Moments of a positive wave function for a sextic potential in five dimensions

(a) A particle in five dimensions has H = −∇² + V with V = r⁶/4 + 2r⁴ − 6r² (ħ²/2m = 1). E₀ is its lowest energy with angular momentum ℓ = 3. Enclose E₀ by the method of Handy and Bessis, with no trial state.
(b) As in (a), with V = r⁶ + 4r⁴ − 6r².
(c) As in (a), with V = 4r⁶ + 8r⁴ − 6r².

Bounds are rounded outwards (lower ones down, upper ones up). Gaps and percentages come from the rounded numbers as printed.

(a) Writing ψ = r³Yf(r), with Y a spherical harmonic, makes f a radial function in 11 dimensions, with ∇²f = f″ + 10f′/r and weight r¹⁰.

The lowest eigenfunction f is positive, so μₙ = (r²ⁿ e^(−r⁴/8 − r²), f) are moments of a positive measure; set μ₀ = 1. Moving H onto the test function gives Eμₙ = (H(r²ⁿ e^(−r⁴/8 − r²)), f), which fixes each next moment.

Eμ₀ = 22μ₀ − 7μ₁/2 gives μ₁ = (44 − 2E)/7. Now μ₁ ≥ 0, that is E ≤ 22.

Eμ₁ = −22μ₀ + 30μ₁ − 3μ₂/2 gives μ₂ = (4E² − 208E + 2332)/21. By Cauchy–Schwarz, μ₀μ₂ − μ₁² ≥ 0, that is 4E² − 232E + 2629 ≥ 0. Its real zeros are near 15.4446 and 42.6. It is negative on [15.45, 22], so E₀ < 15.45.

Eμ₂ = −52μ₁ + 38μ₂ + μ₃/2 gives μ₃ = (8E³ − 720E² + 19848E − 163504)/21. By Cauchy–Schwarz, μ₁μ₃ − μ₂² ≥ 0, that is −4E⁴ + 440E³ − 17253E² + 285692E − 1688797 ≥ 0. Its real zeros are near 15.275060, 20.8, 30.8 and 43.1. It is negative for E ≤ 15.275, so E₀ > 15.275.

So 15.275 ≤ E₀ ≤ 15.450, a gap of 0.91% of the height above the bottom of the well (19.2). Numerically (uncertified) E₀ ≈ 15.2806. On the same scale the lower bound misses it by 0.029%, and the upper bounds 22.000 and 15.450 by 35% and 0.88%.

(b) The lowest eigenfunction f is positive, so μₙ = (r²ⁿ e^(−r⁴/4 − r²), f) are moments of a positive measure; set μ₀ = 1. Moving H onto the test function gives Eμₙ = (H(r²ⁿ e^(−r⁴/4 − r²)), f), which fixes each next moment.

Eμ₀ = 22μ₀ + 3μ₁ gives μ₁ = (E − 22)/3. Now μ₁ ≥ 0, that is E ≥ 22.

Eμ₁ = −22μ₀ + 30μ₁ + 7μ₂ gives μ₂ = (E² − 52E + 726)/21. By Cauchy–Schwarz, μ₀μ₂ − μ₁² ≥ 0, that is −2E² + 76E − 605 ≥ 0. Its real zeros are near 11.4 and 26.6485. It is negative for E ≥ 26.65, so E₀ < 26.65.

Eμ₂ = −52μ₁ + 38μ₂ + 11μ₃ gives μ₃ = (E³ − 90E² + 3066E − 35596)/231. By Cauchy–Schwarz, μ₁μ₃ − μ₂² ≥ 0, that is −2E⁴ + 180E³ − 5197E² + 54604E − 158026 ≥ 0. Its real zeros are near 4.61, 14.7, 26.1976 and 44.5. It is negative on [22, 26.19], so E₀ > 26.19.

So 26.19 ≤ E₀ ≤ 26.65, a gap of 1.6% of the height above the bottom of the well (28.3). Numerically (uncertified) E₀ ≈ 26.360. On the same scale the lower bounds 22.00 and 26.19 miss it by 15% and 0.60%, and the upper by 1.0%.

(c) The lowest eigenfunction f is positive, so μₙ = (r²ⁿ e^(−r⁴/2 − r²), f) are moments of a positive measure; set μ₀ = 1. Moving H onto the test function gives Eμₙ = (H(r²ⁿ e^(−r⁴/2 − r²)), f), which fixes each next moment.

Eμ₀ = 22μ₀ + 16μ₁ gives μ₁ = (E − 22)/16. Now μ₁ ≥ 0, that is E ≥ 22.

Eμ₁ = −22μ₀ + 30μ₁ + 24μ₂ gives μ₂ = (E² − 52E + 1012)/384. By Cauchy–Schwarz, μ₀μ₂ − μ₁² ≥ 0, that is −E² + 28E + 572 ≥ 0. Its real zeros are near −13.7 and 41.713. It is negative for E ≥ 41.8, so E₀ < 41.8.

Eμ₂ = −52μ₁ + 38μ₂ + 32μ₃ gives μ₃ = (E³ − 90E² + 4236E − 65912)/12288. By Cauchy–Schwarz, μ₁μ₃ − μ₂² ≥ 0, that is −E⁴ + 80E³ − 264E² − 56320E + 253616 ≥ 0. Its real zeros are near −24.1, 4.53, 37.270 and 62.3. It is negative on [22, 37.2], so E₀ > 37.2.

So 37.2 ≤ E₀ ≤ 41.8, a gap of 11% of the height above the bottom of the well (40.5). Numerically (uncertified) E₀ ≈ 39.51. On the same scale the lower bounds 22.0 and 37.2 miss it by 43% and 5.7%, and the upper by 5.7%.